Order of two Bloch levels at R in a tetragonal lattice with space group P4̄2m

A particle in the infinite continuum has H = −∇² + V, with

V = −0.5 C₁ + 0.8 C₂ + C₃
C₁ = cos x + cos y
C₂ = cos z
C₃ = sin x sin y sin z

The coordinates are the phases bᵢ·r of the cell's reciprocal basis, so ∇² = ∂x² + ∂y² + 1.5∂z², with energies in units of ħ²b₁²/2m. Reciprocal vectors G = (h, j, l) have integer entries, and |G|² = h² + j² + 1.5l².

At Bloch vector k = (1/2, 0, 1/2), sector A is even under (x, y, z) → (−x, y, −z) and (−x, −y, z). Sector B is even under (−x, −y, z), and odd under (x, −y, −z). Bound their lowest levels, E_A and E_B, and Δ = E_B − E_A.

Bounds are rounded outwards (lower ones down, upper ones up). Percentages and bounds on Δ come from the printed numbers.

Term by term V ≥ −(0.5×2 + 0.8×1 + 1×1) = −2.8, and subdividing the cell proves V ≥ v = −1.81.

Sector A has symmetrized waves of kinetic energy 0.625, 1.625, 1.625, …, of which 15 are needed.

function | kinetic energy t | mean square
f₁ = cos(x/2) cos(z/2) | 0.625 | 1/4
f₂ = cos(x/2) cos y cos(z/2) | 1.625 | 1/8
f₃ = sin(x/2) sin y sin(z/2) | 1.625 | 1/8
f₄ = cos(3x/2) cos(z/2) | 2.625 | 1/4
f₅ = cos(3x/2) cos y cos(z/2) | 3.625 | 1/8
f₆ = sin(3x/2) sin y sin(z/2) | 3.625 | 1/8
f₇ = cos(x/2) cos(3z/2) | 3.625 | 1/4
f₈ = cos(x/2) cos 2y cos(z/2) | 4.625 | 1/8
f₉ = sin(x/2) sin 2y sin(z/2) | 4.625 | 1/8
f₁₀ = cos(x/2) cos y cos(3z/2) | 4.625 | 1/8
f₁₁ = sin(x/2) sin y sin(3z/2) | 4.625 | 1/8
f₁₂ = sin(3x/2) sin 2y sin(z/2) | 6.625 | 1/8
f₁₃ = sin(3x/2) sin y sin(3z/2) | 6.625 | 1/8
f₁₄ = sin(x/2) sin 2y sin(3z/2) | 7.625 | 1/8
f₁₅ = sin(3x/2) sin 2y sin(3z/2) | 9.625 | 1/8

C₁f₁ = (1/2) f₁ + f₂ + (1/2) f₄
C₂f₁ = (1/2) f₁ + (1/2) f₇
C₃f₁ = (1/4) f₃ + (1/4) f₆ + (1/4) f₁₁ + (1/4) f₁₃
Vf₁ = 0.15 f₁ − 0.5 f₂ + 0.25 f₃ − 0.25 f₄ + 0.25 f₆ + 0.4 f₇ + 0.25 f₁₁ + 0.25 f₁₃
C₁f₂ = (1/2) f₁ + (1/2) f₂ + (1/2) f₅ + (1/2) f₈
C₂f₂ = (1/2) f₂ + (1/2) f₁₀
C₃f₂ = (1/8) f₉ + (1/8) f₁₂ + (1/8) f₁₄ + (1/8) f₁₅
Vf₂ = −0.25 f₁ + 0.15 f₂ − 0.25 f₅ − 0.25 f₈ + 0.125 f₉ + 0.4 f₁₀ + 0.125 f₁₂ + 0.125 f₁₄ + 0.125 f₁₅

So f₁ has energy θ = 0.625 + 0.15 = 0.775, and squared couplings (after normalization) w₂ = 0.5²/2 = 0.125, w₃ = 0.25²/2 = 0.03125, w₄ = 0.25² = 0.0625, w₆ = 0.25²/2 = 0.03125, w₇ = 0.4² = 0.16, w₁₁ = 0.25²/2 = 0.03125 and w₁₃ = 0.25²/2 = 0.03125. Orthogonal to f₁ and f₂, H ≥ t + v ≥ 1.625 − 1.81 = −0.185. So E = −0.23 is a lower bound if the Schur complement of H − E on f₁ and f₂ is nonnegative. Each other function lowers that by at most the product of its couplings over t + v − E, which leaves 1/4 × [[a, b], [b, c]], with
a = 1.005 − 0.03125/0.045 − 0.0625/1.045 − 0.19125/2.045 − 0.03125/3.045 − 0.03125/5.045 ≥ 0.14
c = 1.0025 − 0.03125/2.045 − 0.1190625/3.045 − 0.0078125/5.045 − 0.0078125/6.045 − 0.0078125/8.045 ≥ 0.944
b = −0.25
As a > 0 and ac ≥ b², E_A ≥ −0.23. From above, f₁ + u f₂ has energy (0.775 − 0.5 u + 0.8875 u²)/(1 + 0.5 u²), and u = 0.45 gives E_A ≤ 0.67.

Sector B starts at t = 0.625, 1.625, 1.625, …, of which 15 are needed.

function | t | mean square
g₁ = cos(x/2) sin(z/2) | 0.625 | 1/4
g₂ = sin(x/2) sin y cos(z/2) | 1.625 | 1/8
g₃ = cos(x/2) cos y sin(z/2) | 1.625 | 1/8
g₄ = cos(3x/2) sin(z/2) | 2.625 | 1/4
g₅ = sin(3x/2) sin y cos(z/2) | 3.625 | 1/8
g₆ = cos(3x/2) cos y sin(z/2) | 3.625 | 1/8
g₇ = cos(x/2) sin(3z/2) | 3.625 | 1/4
g₈ = sin(x/2) sin 2y cos(z/2) | 4.625 | 1/8
g₉ = cos(x/2) cos 2y sin(z/2) | 4.625 | 1/8
g₁₀ = sin(x/2) sin y cos(3z/2) | 4.625 | 1/8
g₁₁ = cos(x/2) cos y sin(3z/2) | 4.625 | 1/8
g₁₂ = sin(3x/2) sin 2y cos(z/2) | 6.625 | 1/8
g₁₃ = sin(3x/2) sin y cos(3z/2) | 6.625 | 1/8
g₁₄ = sin(x/2) sin 2y cos(3z/2) | 7.625 | 1/8
g₁₅ = sin(3x/2) sin 2y cos(3z/2) | 9.625 | 1/8

C₁g₁ = (1/2) g₁ + g₃ + (1/2) g₄
C₂g₁ = −(1/2) g₁ + (1/2) g₇
C₃g₁ = (1/4) g₂ + (1/4) g₅ − (1/4) g₁₀ − (1/4) g₁₃
Vg₁ = −0.65 g₁ + 0.25 g₂ − 0.5 g₃ − 0.25 g₄ + 0.25 g₅ + 0.4 g₇ − 0.25 g₁₀ − 0.25 g₁₃
C₁g₃ = (1/2) g₁ + (1/2) g₃ + (1/2) g₆ + (1/2) g₉
C₂g₃ = −(1/2) g₃ + (1/2) g₁₁
C₃g₃ = (1/8) g₈ + (1/8) g₁₂ − (1/8) g₁₄ − (1/8) g₁₅
Vg₃ = −0.25 g₁ − 0.65 g₃ − 0.25 g₆ + 0.125 g₈ − 0.25 g₉ + 0.4 g₁₁ + 0.125 g₁₂ − 0.125 g₁₄ − 0.125 g₁₅

Here θ = 0.625 − 0.65 = −0.025, and w₂ = 0.25²/2 = 0.03125, w₃ = 0.5²/2 = 0.125, w₄ = 0.25² = 0.0625, w₅ = 0.25²/2 = 0.03125, w₇ = 0.4² = 0.16, w₁₀ = 0.25²/2 = 0.03125 and w₁₃ = 0.25²/2 = 0.03125. Keeping g₁ and g₃, with E = −0.413 below 1.625 − 1.81:
a = 0.388 − 0.03125/0.228 − 0.0625/1.228 − 0.19125/2.228 − 0.03125/3.228 − 0.03125/5.228 ≥ 0.0985
c = 0.694 − 0.03125/2.228 − 0.1190625/3.228 − 0.0078125/5.228 − 0.0078125/6.228 − 0.0078125/8.228 ≥ 0.6393
b = −0.25
As a > 0 and ac ≥ b², E_B ≥ −0.413. From above, g₁ + u g₃ has energy (−0.025 − 0.5 u + 0.4875 u²)/(1 + 0.5 u²), and u = 0.45 gives E_B ≤ −0.137.

So far −1.083 ≤ Δ ≤ 0.093, which leaves the order open. Now let P project on a sector's n functions of least kinetic energy, listed above or not. Ritz's upper bound ignores the rest. Schur's lower bound keeps the couplings to them, but lowers V to −1.81 among them. Aronszajn's lowers W = V + 1.81 ≥ 0 to WP(PWP)⁻¹PW, and also bounds the second level, which Temple's inequality needs.

sector | n | Ritz (upper) | Schur | Aronszajn | Temple | (upper − best lower)/splitting | time
A | 1 | 0.78 | −0.35 | −0.27 | no bound | 140% | 4 ms
A | 3 | 0.63 | 0.36 | 0.39 | −0.96 | 32% | 4 ms
A | 7 | 0.530 | 0.505 | 0.506 | 0.435 | 3.2% | 4 ms
A | 17 | 0.5151 | 0.5134 | 0.5134 | 0.5013 | 0.23% | 6 ms
A | 41 | 0.513740 | 0.513707 | 0.513708 | 0.513277 | 0.0043% | 10 ms
A | 91 | 0.51371200 | 0.51371186 | 0.51371186 | 0.51370849 | 1.9×10⁻⁵% | 21 ms
B | 1 | −0.02 | −0.58 | −0.47 | no bound | 60% | 5 ms
B | 3 | −0.14 | −0.31 | −0.29 | −0.48 | 20% | 4 ms
B | 7 | −0.218 | −0.248 | −0.245 | −0.309 | 3.6% | 4 ms
B | 17 | −0.2369 | −0.2382 | −0.2382 | −0.2448 | 0.17% | 5 ms
B | 41 | −0.237941 | −0.237968 | −0.237967 | −0.238221 | 0.0035% | 9 ms
B | 91 | −0.23796408 | −0.23796421 | −0.23796421 | −0.23796621 | 1.7×10⁻⁵% | 20 ms

Hence −0.75167621 ≤ Δ ≤ −0.75167594, and B is lower. Among all the levels at this k (uncertified), E_A is band 3 and E_B is band 1.

First-order perturbation theory gives Δ = −0.8. Second order gives 0.775 − 0.15625/1 − 0.0625/2 − 0.19125/3 − 0.03125/4 − 0.03125/6 ≈ 0.5107 for A, which is provably too low, by about 0.40% of |Δ|. For B it gives −0.025 − 0.15625/1 − 0.0625/2 − 0.19125/3 − 0.03125/4 − 0.03125/6 ≈ −0.2893, which is provably too low, by about 6.8% of |Δ|.

Against E_A ≈ 0.51371, at n = 7 the Ritz value, 0.52911, is 0.01540 too high and the Schur bound, 0.50504, is 0.00867 too low. The omitted part of the state has mean kinetic energy 5.2 and mean potential −0.4 (uncertified), where the bound assumes −1.81. Giving every omitted function the least of their kinetic energies, 4.625, makes the Schur bound 0.49739, which multiplies its error by 1.9. Using the floor −2.8 instead makes the Schur bound 0.48894, which multiplies its error by 2.9.